Ground-state bootstrap of three planar rotors with antiferromagnetic coupling

The angles φⱼ have period 2π, and nⱼ = −i ∂/∂φⱼ has no cut-off. H = 2n₁² + n₂² + n₃² + V, with
  V = 2 cos φ₁ + 2 cos φ₂ + 2 cos φ₃ + 3 cos(φ₁ − φ₃) + 3 cos(φ₁ − φ₂) + 3 cos(φ₂ − φ₃).
Bound the ground energy E₀ on both sides.

Bounds, including derived ones, are rounded outwards (lower ones down, upper ones up). Gaps and growth factors come from the printed numbers.

The ground state is invariant under (φ₁, φ₂, φ₃) → (−φ₁, −φ₂, −φ₃) and (φ₂, φ₃) → (φ₃, φ₂). For an angle θ, write i[H, θ] = 2κm with [θ, m] = i, and V′ = i[m, V]. The stationarity of m sin tθ is the recursion 2κt⟨m cos tθ m⟩ = ⟨V′ sin tθ⟩ − ½κt³⟨cos tθ⟩. For instance, at t = 1:
  θ = φ₁: κ = 2, m = n₁, V′ = −2 sin φ₁ − 3 sin(φ₁ − φ₃) − 3 sin(φ₁ − φ₂)
    ⟨m cos θ m⟩ = −0.25 − 0.25⟨cos φ₁⟩ − 0.375⟨cos φ₂⟩ − 0.375⟨cos φ₃⟩ + 0.25⟨cos 2φ₁⟩ + 0.375⟨cos(2φ₁ − φ₃)⟩ + 0.375⟨cos(2φ₁ − φ₂)⟩
  θ = φ₁ − φ₃: κ = 3, m = (2n₁ − n₃)/3, V′ = (−4 sin φ₁ + 2 sin φ₃ − 9 sin(φ₁ − φ₃) − 6 sin(φ₁ − φ₂) − 3 sin(φ₂ − φ₃))/3
    ⟨m cos θ m⟩ = (−9 − 2⟨cos φ₁⟩ − 4⟨cos φ₃⟩ − 9⟨cos(φ₁ − φ₃)⟩ − 3⟨cos(φ₁ − φ₂)⟩ − 6⟨cos(φ₂ − φ₃)⟩ + 4⟨cos(2φ₁ − φ₃)⟩ + 2⟨cos(φ₁ − 2φ₃)⟩ + 9⟨cos(2φ₁ − 2φ₃)⟩ + 6⟨cos(2φ₁ − φ₂ − φ₃)⟩ + 3⟨cos(φ₁ + φ₂ − 2φ₃)⟩)/36

For a real periodic F, H is the local energy ε = (H exp F)/exp F plus a positive form in the operators ∂ⱼ − ∂ⱼF. Take
  F = −0.38 cos φ₁ − 0.45 cos φ₂ − 0.45 cos φ₃ − 0.49 cos(φ₁ − φ₃) − 0.49 cos(φ₁ − φ₂) − 0.56 cos(φ₂ − φ₃)
  ∂₁F = 0.38 sin φ₁ + 0.49 sin(φ₁ − φ₃) + 0.49 sin(φ₁ − φ₂)
  ∂₂F = 0.45 sin φ₂ − 0.49 sin(φ₁ − φ₂) + 0.56 sin(φ₂ − φ₃)
  ∂₃F = 0.45 sin φ₃ − 0.49 sin(φ₁ − φ₃) − 0.56 sin(φ₂ − φ₃)
  ε = −1.3808 + 0.799 cos φ₁ + 0.9256 cos φ₂ + 0.9256 cos φ₃ + 0.1444 cos 2φ₁ + 1.2556 cos(φ₁ − φ₃) + 1.2556 cos(φ₁ − φ₂) + 0.10125 cos 2φ₂ + 1.3998 cos(φ₂ − φ₃) + 0.10125 cos 2φ₃ + 0.3724 cos(2φ₁ − φ₃) + 0.3724 cos(2φ₁ − φ₂) + 0.2205 cos(φ₁ − 2φ₃) + 0.2205 cos(φ₁ − 2φ₂) + 0.252 cos(2φ₂ − φ₃) + 0.252 cos(φ₂ − 2φ₃) + 0.36015 cos(2φ₁ − 2φ₃) + 0.4802 cos(2φ₁ − φ₂ − φ₃) + 0.36015 cos(2φ₁ − 2φ₂) + 0.2744 cos(φ₁ + φ₂ − 2φ₃) + 0.2744 cos(φ₁ − 2φ₂ + φ₃) + 0.3136 cos(2φ₂ − 2φ₃)
A sum of squares proves ε ≥ −3.21, so E₀ ≥ −3.21.

At level L, an operator O combines products of up to L of V's exponentials, and of up to L − 1 with one nⱼ. Every state has ⟨O†O⟩ ≥ 0, and the ground state is stationary and has ⟨O†[H, O]⟩ ≥ 0 too. The least and greatest ⟨H⟩ that they allow bound E₀, by exactly checked semidefinite duals. The gap is from the lower bound to the best trial energy, relative to the zero-point energy, E₀ − min V ≈ 2.46.

L | operators | lower, from ⟨O†O⟩ alone | lower | upper | gap | seconds
1 | 16 | −3.23 | −3.10 | none | 0.16 | 0.1
2 | 94 | −2.737 | −2.7130 | −1.55 | 0.0029 | 6

Trial states give E₀ ≤ −1.59 (a product state) and E₀ ≤ −2.7058 (all |nⱼ| ≤ 9). The bootstrap's upper bound can't pass about −2.35, the ground energy with n shifted by (1/3, 1/3, 1/3), whose commutators are the same. With constraints left out at level 2:

restriction | lower | distance from the best trial energy grows by
no exponential multiplies an nⱼ | −2.768 | ×8.6
only multiples of one term's angle | −2.750 | ×6.1
no new operator uses φ₁ | −2.726 | ×2.8
no new operator uses φ₁ − φ₃ or φ₁ − φ₂ | −2.765 | ×8.2
no new operator uses φ₂ or φ₃ | −2.742 | ×5.0

The constraints bound other means too. The last two columns are uncertified.

mean of | certified at level 2, with ⟨H⟩ ≤ the trial energy | an optimum of ⟨O†O⟩ ≥ 0 at level 1 | product state
cos(φ₁ − φ₂) | [−0.269, −0.211] | −0.29 | −0.14
cos(φ₂ − φ₃) | [−0.36, −0.22] | −0.33 | 0.036
cos φ₁ | [−0.22, −0.06] | −0.12 | 0.35
cos φ₂ | [−0.295, −0.213] | −0.26 | −0.72
n₁² | [0.171, 0.198] | 0.16 | 0.20
n₁n₂ | [−0.085, −0.063] | −0.068 | 0 within 10⁻⁴
n₃² | [0.254, 0.278] | 0.22 | 0.46

O = cos φ₂ − cos φ₃ + 0.1 cos(φ₁ − φ₃) − 0.1 cos(φ₁ − φ₂) has zero mean, ⟨O[H, O]⟩ ≤ 1.077 and ⟨O²⟩ ≥ 1.206, so E₁ − E₀ ≤ 0.894 (diagonalization gives 0.681).